Lowest level of a polyomino of 14 squares with free and hard walls

· · A B · · ·
C D E F G H I
J K L · M N ·

In the union of these 14 unit squares, a particle has the energy ∫|∇ψ|² + ∮αψ², so that ∂ψ/∂n + αψ = 0 on the boundary. Here α = ∞ (hard, ψ = 0) along the left of CJ, the top of AB and the right of I; and α = 0 (free, or Neumann) on every other wall. Bound the lowest eigenvalue λ, in the continuum. How does λ respond to a change of one wall?

Bounds are rounded outwards (lower ones down, upper ones up). Gaps come from the printed bounds.

Along a straight run of squares, the energy per unit probability is at least the lowest level of an interval with the same length and end coefficients.

direction | runs | length | α at the ends | level ≥
along x | AB, MN | 2 | 0, 0 | 0
along x | CDEFGHI | 7 | ∞, ∞ | 0.201
along x | JKL | 3 | 0, ∞ | 0.274
along y | AEL | 3 | 0, ∞ | 0.274
along y | BF | 2 | 0, ∞ | 0.616
along y | CJ, DK, GM, HN | 2 | 0, 0 | 0
along y | I | 1 | 0, 0 | 0

No square's two runs are cheaper than M's, so slicing gives only λ ≥ 0.

From above, try a piecewise bilinear ψ with these corner values:

 ·  ·  0  0  0  ·  ·  ·
 0  4  6  7 11 17 11  0
 0  4  7 10 16 18 14  0
 0  4  8  9 20 19 19  ·

Summed over A to N, ∫|∇ψ|² = (256 + 526 + 96 + 40 + 52 + 250 + 166 + 178 + 960 + 96 + 76 + 28 + 48 + 94)/6 = 1433/3 and ∫ψ² = (508 + 988 + 192 + 1012 + 2050 + 4480 + 8728 + 8188 + 1884 + 192 + 1228 + 2614 + 12012 + 11068)/36 = 13786/9. So λ ≤ 4299/13786 ≤ 0.3119.

Hersch's method gives each shared edge its own number p, and adds p∫ψ² over that edge to the energy on one side and −p∫ψ² on the other, which changes nothing in total. Each square then separates into intervals with these Robin coefficients at their ends (α at walls), and λ is at least the lowest square's level. The table gives each interval's two coefficients and its ground state, with rounded constants and coordinates measured within the square, and adds up the exact levels, each rounded down.

square | x ends: ground state | y ends: ground state | level ≥
A | (0, −0.47): cosh(0.744x) | (−0.71, ∞): sin(0.906(1−y)) | −0.554 + 0.821 = 0.267
B | (0.47, 0): cos(0.636(1−x)) | (−1.04, ∞): sinh(0.348(1−y)) | 0.404 − 0.121 = 0.283
C | (∞, −0.89): sin(0.568x) | (−0.04, 0): cosh(0.201(1−y)) | 0.322 − 0.041 = 0.281
D | (0.89, −0.23): cos(0.609x − 0.97) | (−0.1, 0): cosh(0.322(1−y)) | 0.371 − 0.104 = 0.267
E | (0.23, −0.46): cosh(0.602x + 0.40) | (0.06, 0.71): cos(0.800y − 0.075) | −0.363 + 0.640 = 0.277
F | (0.46, −0.63): cosh(0.698x + 0.79) | (0, 1.04): cos(0.873y) | −0.487 + 0.761 = 0.274
G | (0.63, 0.04): cos(0.751x − 0.70) | (−0.27, 0): cosh(0.544(1−y)) | 0.564 − 0.297 = 0.267
H | (−0.04, 0.9): cos(0.796x + 0.050) | (−0.32, 0): cosh(0.598(1−y)) | 0.634 − 0.358 = 0.276
I | (−0.9, ∞): sin(0.542(1−x)) | (0, 0): 1 | 0.294
J | (∞, −0.92): sin(0.486x) | (0, 0.04): cos(0.199y) | 0.236 + 0.039 = 0.275
K | (0.92, −0.37): sin(0.420x + 0.43) | (0, 0.1): cos(0.311y) | 0.176 + 0.096 = 0.272
L | (0.37, 0): cos(0.573(1−x)) | (0, −0.06): cosh(0.247y) | 0.328 − 0.062 = 0.266
M | (0, 0.02): cos(0.141x) | (0, 0.27): cos(0.497y) | 0.019 + 0.247 = 0.266
N | (−0.02, 0): cosh(0.142(1−x)) | (0, 0.32): cos(0.537y) | −0.021 + 0.288 = 0.267

Hence λ ≥ 0.266, set by L and M. Subdividing tightens this. Each row below uses the optimal p on its grid for the lower bound, and Rayleigh–Ritz with piecewise biquadratic functions for the upper one. Graded parts grow as 1:3:5:… from both ends.

parts per side | numbers p | functions | lower | upper | gap/upper | time
1 | 17 | 66 | 0.271 | 0.287 | 5.6% | 9 ms
2 equal | 90 | 246 | 0.2769 | 0.2844 | 2.6% | 20 ms
4 graded | 404 | 942 | 0.2811 | 0.2832 | 0.74% | 40 ms
8 graded | 1704 | 3678 | 0.28243 | 0.28297 | 0.19% | 0.3 s
16 graded | 6992 | 14526 | 0.28279 | 0.28294 | 0.053% | 0.7 s

With a single wall changed, the same two methods give these enclosures of λ, for seven of the 14 walls.

wall | α | lower | upper
right of I | ∞ → 0 | 0.1064 | 0.1067
top of AB | ∞ → 0 | 0.1350 | 0.1352
left of CJ | ∞ → 0 | 0.1311 | 0.1313
top of CD | 0 → ∞ | 0.2994 | 0.3002
bottom of JKL | 0 → ∞ | 0.3041 | 0.3045
right of B | 0 → ∞ | 0.3425 | 0.3494
right of L | 0 → ∞ | 0.3149 | 0.3170